The transverse-field Ising model on a polyhedron of 12 triangles and 1 hexagon, at Γ = 4

With Pauli matrices on 10 sites, H = C − Γ Σ Xᵢ and C = Σ J ZᵢZⱼ over 21 bonds:
J = 1 on the path 1–2–…–10, 1–3, 1–4, 2–8, 2–10, 3–5, 3–10, 4–6, 5–9, 5–10, 6–9, 7–9, 8–10
Bound the lowest energy E₀.

Bounds are rounded outwards (lower ones down, upper ones up), and the values g(b) are rounded down before they are summed. Errors come from the printed bounds.

C is least, −9, in 8 configurations, such as {1,3,5,6,8} down, which frustrates 1–3, 2–10, 3–5, 5–6, 7–9, 9–10. So −9 − 10×4 = −49 ≤ E₀ ≤ −40, the energy with every X = 1. Give each site half of its bonds' energy, of size at most ½Σ|J|. Xᵢ anticommutes with that, so E₀ ≥ −2×√(4² + 1.5²) − 4×√(4² + 2²) − 4×√(4² + 2.5²) ≥ −45.301. That ignores frustration. Sharing out only 0.9C, and bounding the rest by C's minimum, E₀ ≥ −0.1×9 − 2×√(4² + 1.35²) − 4×√(4² + 1.8²) − 4×√(4² + 2.25²) ≥ −45.247.

No off-diagonal element is positive, so E₀ ≥ min Hψ/ψ over configurations, for any ψ > 0 (Barta). Take ψ = r^(C/2) with r = 0.898. If flipping site i raises C by 2bᵢ, then Hψ/ψ = Σ g(bᵢ) with g(b) = −b/2 − 4×0.898ᵇ, which is at least −4.836 at b = 5, −4.602 at 4, −4.397 at 3, −4.226 at 2, −4.092 at 1, −4 at 0, −3.955 at −1, −3.961 at −2, −4.024 at −3, −4.152 at −4, −4.35 at −5. The worst configuration at each value of C:
C | configurations | down spins of the worst | Hψ/ψ
−9 | 8 | {1,3,5,6,8} | 2g(4) + 2g(2) + 6g(1) ≥ −42.208
−7 | 54 | {1,3,6,8} | 2g(4) + g(3) + 2g(2) + 2g(1) + 3g(−1) ≥ −42.102
−5 | 136 | {3,6,8} | g(5) + 2g(4) + g(1) + 2g(0) + 4g(−1) ≥ −41.952
−3 | 188 | {2,5,7} | g(5) + g(4) + g(3) + 2g(0) + 4g(−1) + g(−2) ≥ −41.616
−1 | 188 | {2,4,7} | 2g(4) + g(3) + g(1) + 2g(0) + g(−1) + 3g(−3) ≥ −41.72
1 | 148 | {1,3,6} | g(4) + g(3) + g(2) + g(1) + g(0) + 2g(−1) + 2g(−3) + g(−4) ≥ −41.427
3 | 104 | {3,6} | g(5) + g(4) + g(0) + 3g(−1) + g(−2) + 2g(−3) + g(−4) ≥ −41.464
5 | 90 | {2,4} | 2g(4) + g(1) + g(−1) + 2g(−2) + 3g(−3) + g(−5) ≥ −41.595
7 | 56 | {1,6} | g(4) + g(3) + g(0) + g(−1) + g(−2) + 3g(−3) + g(−4) + g(−5) ≥ −41.489
9 | 22 | {1,7} | 2g(3) + 4g(−2) + 2g(−3) + 2g(−5) ≥ −41.386
11 | 16 | {3} | g(5) + g(−1) + 2g(−2) + 3g(−3) + 2g(−4) + g(−5) ≥ −41.439
13 | 8 | {2} | g(4) + g(−1) + g(−2) + 3g(−3) + 2g(−4) + 2g(−5) ≥ −41.594
15 | 4 | {1} | g(3) + 2g(−2) + 2g(−3) + 2g(−4) + 3g(−5) ≥ −41.721
21 | 2 | {} | 2g(−3) + 4g(−4) + 4g(−5) ≥ −42.056
So Barta's bound is E₀ ≥ −42.208.

The eigenvector certifies −41.10232 ≤ E₀ ≤ −41.10231. It has mean X ≈ 0.98, and weight ≈ 0.021 on the 8 minima of C. Optimized Barta and Rayleigh bounds, with sizes counted after symmetry, and errors from that upper end relative to the 1.10231 that it gains below −40:
  log ψ ∝ C (1 parameter): −42.180 (97.8%) and −41.0941 (0.74%)
  a weight per bond (7 parameters): −41.850 (68%) and −41.0949 (0.67%)
  + ZᵢZⱼ at distance 2 (13 parameters): −41.237 (12%) and −41.10201 (0.027%)
  + all ZᵢZⱼ (16 parameters): −41.170 (6.1%) and −41.10225 (<0.01%)
  + any function of each bᵢ (25 parameters): −41.116 (1.2%) and −41.10231 (<0.01%)
Minimizing ⟨H⟩ subject only to ⟨O†O⟩ ≥ 0 needs no enumeration. It gives −41.123 (1.9%; 52 moments) with O spanned by 1 and single Paulis, −41.123 (1.9%; 135 moments) with bond ZZ too and −41.10260 (0.026%; 982 moments, 0.8 s) with all bond strings.

The two simple lower bounds at other fields, each retuned, with wC shared out among the sites and the rest bounded by C's minimum:
Γ | w | anticommutation ≥ | r | Barta ≥ | E₀ ≤
0.25 | 0.05 | −11.27 | 0.561 | −10.05 | −9.36
1 | 0.2 | −18.07 | 0.741 | −15.15 | −13.33
3 | 0.65 | −36.19 | 0.8716 | −32.72 | −31.40
10 | 1 | −102.25 | 0.954 | −101.01 | −100.48